Whole electrons as constraints: HNF⁺ as the N–F bond stretches, (4e, 4o)

The model geometry is Cs, with these bond lengths in Å: N–F 1.22; N–H 1.07. Angle: H–N–F 106°. From there N–F is set to r = 1.22, 1.8, 2.1 and 2.4 Å, the pieces moving rigidly. At each point H is the Coulomb Hamiltonian of 4 electrons in the 4 active orbitals of a ¹A′ CASSCF/def2-SVP solution, with 6 inner orbitals (5 a′, 1 a″) kept full. This finite model is defined by its integrals in double precision, and its lower bounds say nothing about the continuum.

The active orbitals are rotated to diagonalize their Löwdin population on one side of the bond, A (N and H), assigned to A if that exceeds ½, and made natural within each side. At 2.4 Å, A has orbitals 1, 2 and 3 of these (Cs labels):
1 (a′): on N; N 2s 69%, N 2p 31%
2 (a′): N 2p
3 (a″): N 2pπ
4 (a′): F 2p

E(r) is H's lowest singlet eigenvalue, in millihartree (mEh) from −153.847 hartree, and the stretching energy is E(2.4 Å) − E(1.22 Å). Do the density-matrix lower bounds share out fractions of an electron, and what does it buy to forbid that?

Energy bounds are rounded outwards (lower ones down, upper ones up). The gaps and percentages that follow come from the printed numbers, and are rounded up where marked ≤.

⟨H⟩ is linear in the one- and two-electron density matrices (the moments), so its minimum under conditions that every state obeys is a lower bound, here certified in interval arithmetic. The minimizing moments are called the optimum. With annihilators a, occupations n = a†a and their total N, ⟨B†B⟩ ≥ 0 for any linear combination B of monomials aa (D), a†a† (Q) or a†a (G). For aaa (T1) or a†aa (T2), the three-electron terms cancel in ⟨B†B + BB†⟩ ≥ 0. The moments are spin-invariant, and obey the sum rules ⟨X(N − 4)⟩ = ⟨XS_z⟩ = 0 for X = 1 or a†a.

A count K, meaning a sum of occupations with integer coefficients, has integer eigenvalues, so ⟨(K − j)(K − j − 1)⟩ ≥ 0 for every whole j. This cut is linear in the moments. It says that if ⟨K⟩ has the fractional part f, then K's variance is at least f(1 − f), where G only asks for 0.

Full CI gives a numerically exact trial state Ψ, and a stretching energy of 103.152 mEh. Each lower bound below is followed by its gap to the trial energy, as a share of that. N_A counts the active electrons on A, and is listed by its mean and variance (rounded and uncertified).
r | E ≤ | N_A in Ψ | E ≥ by DQG | its N_A | E ≥ by DQG+T1+T2 | its N_A
1.22 Å | 0.044 | 2.818, 0.384 | −0.462 (0.49%) | 2.818, 0.383 | 0.043 (≤ 0.00097%) | 2.818, 0.384
1.8 Å | 78.720 | 2.983, 0.153 | 77.298 (1.4%) | 2.983, 0.153 | 78.719 (≤ 0.00097%) | 2.983, 0.153
2.1 Å | 96.921 | 3.009, 0.061 | 95.950 (0.94%) | 3.009, 0.061 | 96.918 (0.0029%) | 3.009, 0.061
2.4 Å | 103.196 | 3.006, 0.017 | 102.206 (0.96%) | 3.005, 0.016 | 103.192 (0.0039%) | 3.006, 0.017
At 2.4 Å neither optimum clearly breaks the cut for N_A, but other counts can still be too sharp.

At 2.4 Å, Ψ has the leading weights |2101⟩ 0.955, |0121⟩ 0.028, |2200⟩ 0.011, |2002⟩ 0.0047 (digits are occupations), and the mean occupations 1.94, 1.01, 0.06, 0.99. The DQG optimum has 1.94, 1.00, 0.06, 1.00. A search over coefficients 0 and ±1 now adds, one at a time, cuts that are violated by over 0.001 (n with no arrow counts both spins). Each line describes the optimum under the cuts above it, only the first few are shown, and a sum marked ≈ was taken before rounding. From DQG, each line's cut is the best of up to six tried.

From DQG, where E ≥ 102.206:
K = n₁↑ + n₃↓ + n₄↑ − n₁↓ − n₃↑ has the mean 0.968 + 0.032 + 0.498 − 0.968 − 0.032 ≈ 0.498 and, from its terms' variances and covariances, the variance 0.031 + 0.031 + 0.250 + 0.031 + 0.031 + 2(−0.029 − 0.007 − 0.029 + 0.029 − 0.001 + 0.029 − 0.030 − 0.003 − 0.005 − 0.029) ≈ 0.226, below 0.498×0.502 = 0.250 (in Ψ, 0.497 and 0.251). Imposing ⟨K(K − 1)⟩ ≥ 0 gives E ≥ 102.692, with 49% of the gap closed.
K = n₁↑ + n₄↑ − n₁↓ has the mean 0.4973 and the variance 0.2488, below 0.4973×0.5027 = 0.2500 (in Ψ, 0.4972 and 0.2508). Imposing ⟨K(K − 1)⟩ ≥ 0 gives E ≥ 102.702, with 50% of the gap closed so far.

The lower bounds after a few rounds of such cuts, with the share of each gap that the cut for N_A alone closes, and that all of them close (– if the search found none violated by over 0.001 at the start, or there was no gap):
r | DQG and cuts | N_A alone | all cuts | DQG+T1+T2 and cuts | N_A alone | all cuts
1.22 Å | −0.462 (0.49%) | – | – | 0.043 (≤ 0.00097%) | – | –
1.8 Å | 77.298 (1.4%) | – | – | 78.719 (≤ 0.00097%) | – | –
2.1 Å | 95.973 (0.92%) | – | 2.4% | 96.918 (0.0029%) | – | –
2.4 Å | 102.702 (0.48%) | – | 50% | 103.192 (0.0039%) | – | –

At 2.4 Å, DQG with cuts (0.3 s, the whole search included) is still looser than DQG+T1+T2 without (0.08 s). In this orbital space the stretching energy is at least 102.206 − 0.044 = 102.162 mEh by DQG, and at least 103.192 − 0.044 = 103.148 by DQG+T1+T2.